A particle in a floor plan of 13 rectangles

· A B C ·
· D E · ·
F G H I J
· K L M ·

The columns are 1, 2, 2, 2 and 2 wide, and the rows, from the top, 1, 2, 2 and 2 high. Bound the lowest eigenvalue λ of the continuum −∇² in the lettered region, with ψ = 0 on its walls. How much does λ rise when one rectangle is removed?

Bounds, including those on each rise, are rounded outwards (lower ones down, upper ones up). Gaps and rises come from the printed bounds.

Enlarging the region lowers λ, so the enclosing 9×7 box gives λ ≥ π²(1/81 + 1/49) ≥ 0.3232. Rounding it into a disc of the same area 44 also lowers it (Faber–Krahn), so λ ≥ 2.4048²π/44 ≥ 0.4129. Along a wall-to-wall chord of length ℓ, the kinetic energy is at least π²/ℓ² per unit probability. Summed over the axis-parallel chords through a point, 1/ℓ² is 1/81 + 1/49 = 130/3969 in G and H; 1/49 + 1/36 = 85/1764 in A, B, K and L; 1/81 + 1/16 = 97/1296 in I; 1/49 + 1/16 = 65/784 in D and E; 1/36 + 1/16 = 13/144 in M; 1/81 + 1/4 = 85/324 in F and J; and no less in C. So λ ≥ 130π²/3969 ≥ 0.3232.

The inscribed 4×7 rectangle ABDEGHKL gives λ ≤ 65π²/784 ≤ 0.8183. A better trial state mixes the normalized ground states of three rectangles, each extended by zero: u₁ on ABDEGHKL (4×7, level 0.8183), u₂ on GHIKLM (6×4, level 0.8911) and u₃ on FGHIJ (9×2, level 2.590). Where they overlap, (∫uᵢuⱼ, ∫∇uᵢ·∇uⱼ) is (0.564, 0.269) for u₁u₂; (0.456, 0.148) for u₁u₃; (0.553, 0.409) for u₂u₃. These are rounded to the safe side, and ψ = 10u₁ + 7u₂ + u₃ has ∫ψ² ≥ 245.822 and ∫|∇ψ|² ≤ 174.4299, so λ ≤ 0.7096.

Hersch's method gives each shared edge its own number p, and adds p∫ψ² over that edge to the energy on one side and −p∫ψ² on the other, which changes nothing in total. Each rectangle then separates into intervals with these Robin coefficients at their ends (∞ at walls), and λ is at least the lowest rectangle's level. The table gives each interval's two coefficients and its ground state, with rounded constants and coordinates measured within the rectangle, and adds up the exact levels, each rounded down.

rectangle | x ends: ground state | y ends: ground state | level ≥
A | (∞, 0.05): sin(0.816x) | (−1.03, ∞): sinh(0.301(1−y)) | 0.665 − 0.091 = 0.574
B | (−0.05, 3.04): sin(0.642(2−x) + 0.21) | (−0.94, ∞): sin(0.422(1−y)) | 0.412 + 0.177 = 0.589
C | (−3.04, ∞): sinh(3.04(2−x)) | (∞, ∞): sin(πy) | −9.242 + 9.869 = 0.627
D | (∞, −0.07): sin(0.738x) | (−0.3, 1.03): sin(0.194(2−y) + 0.19) | 0.544 + 0.037 = 0.581
E | (0.07, ∞): sin(0.828(2−x)) | (−0.43, 0.94): sinh(0.335(2−y) + 0.37) | 0.684 − 0.113 = 0.571
F | (∞, −1.56): sinh(1.37x) | (∞, ∞): sin(πy/2) | −1.881 + 2.467 = 0.586
G | (1.56, −0.12): sin(0.512x + 0.32) | (0.4, 0.3): cos(0.558y − 0.62) | 0.261 + 0.311 = 0.572
H | (0.12, 0.6): cos(0.533x − 0.22) | (0.23, 0.43): cos(0.539y − 0.40) | 0.284 + 0.290 = 0.574
I | (−0.6, 1.38): sinh(0.543(2−x) + 0.42) | (0.29, ∞): sin(0.936(2−y)) | −0.296 + 0.875 = 0.579
J | (−1.38, ∞): sinh(1.37(2−x)) | (∞, ∞): sin(πy/2) | −1.873 + 2.467 = 0.594
K | (∞, −0.17): sin(0.659x) | (∞, −0.4): sin(0.380y) | 0.434 + 0.144 = 0.578
L | (0.17, 0.29): cos(0.459x − 0.35) | (∞, −0.23): sin(0.603y) | 0.210 + 0.363 = 0.573
M | (−0.29, ∞): sin(0.538(2−x)) | (∞, −0.29): sin(0.538y) | 0.289 + 0.289 = 0.578

Hence λ ≥ 0.571, set by E. Subdividing tightens this. Each row below uses the optimal p on its grid for the lower bound, and Rayleigh–Ritz with piecewise biquadratic functions for the upper one. Graded parts grow as 1:3:5:… from both ends.

parts per side | numbers p | functions | lower | upper | gap/upper | time
1 | 16 | 33 | 0.575 | 0.624 | 7.9% | 8 ms
2 equal | 84 | 169 | 0.590 | 0.619 | 4.7% | 20 ms
4 equal | 376 | 753 | 0.602 | 0.616 | 2.3% | 40 ms
8 equal | 1584 | 3169 | 0.6089 | 0.6150 | 0.99% | 0.1 s
8 graded | 1584 | 3169 | 0.6114 | 0.6145 | 0.50% | 0.2 s
16 graded | 6496 | 12993 | 0.61345 | 0.61431 | 0.14% | 0.9 s

The certificate's 0.571 closes 78% of the gap between Faber–Krahn's 0.4129 and the upper bound 0.61431.

Removing a rectangle can only raise λ. The same method encloses the new level, here for seven of the rectangles, favouring the well-occupied ones, beside the (uncertified) probability that each held before. Rises are measured from [0.61345, 0.61431].

removed | probability | lower | upper | rise
A | 0.3% | 0.6351 | 0.6367 | 3.3% to 3.8%
E | 9.2% | 0.8301 | 0.8315 | 35% to 36%
G, which cuts off F | 21% | 1.066 | 1.070 | 73% to 75%
H | 32% | 1.517 | 1.523 | 146% to 149%
K | 6.0% | 0.8196 | 0.8228 | 33% to 35%
L | 14% | 0.8994 | 0.9018 | 46% to 48%
M | 3.4% | 0.7091 | 0.7110 | 15% to 16%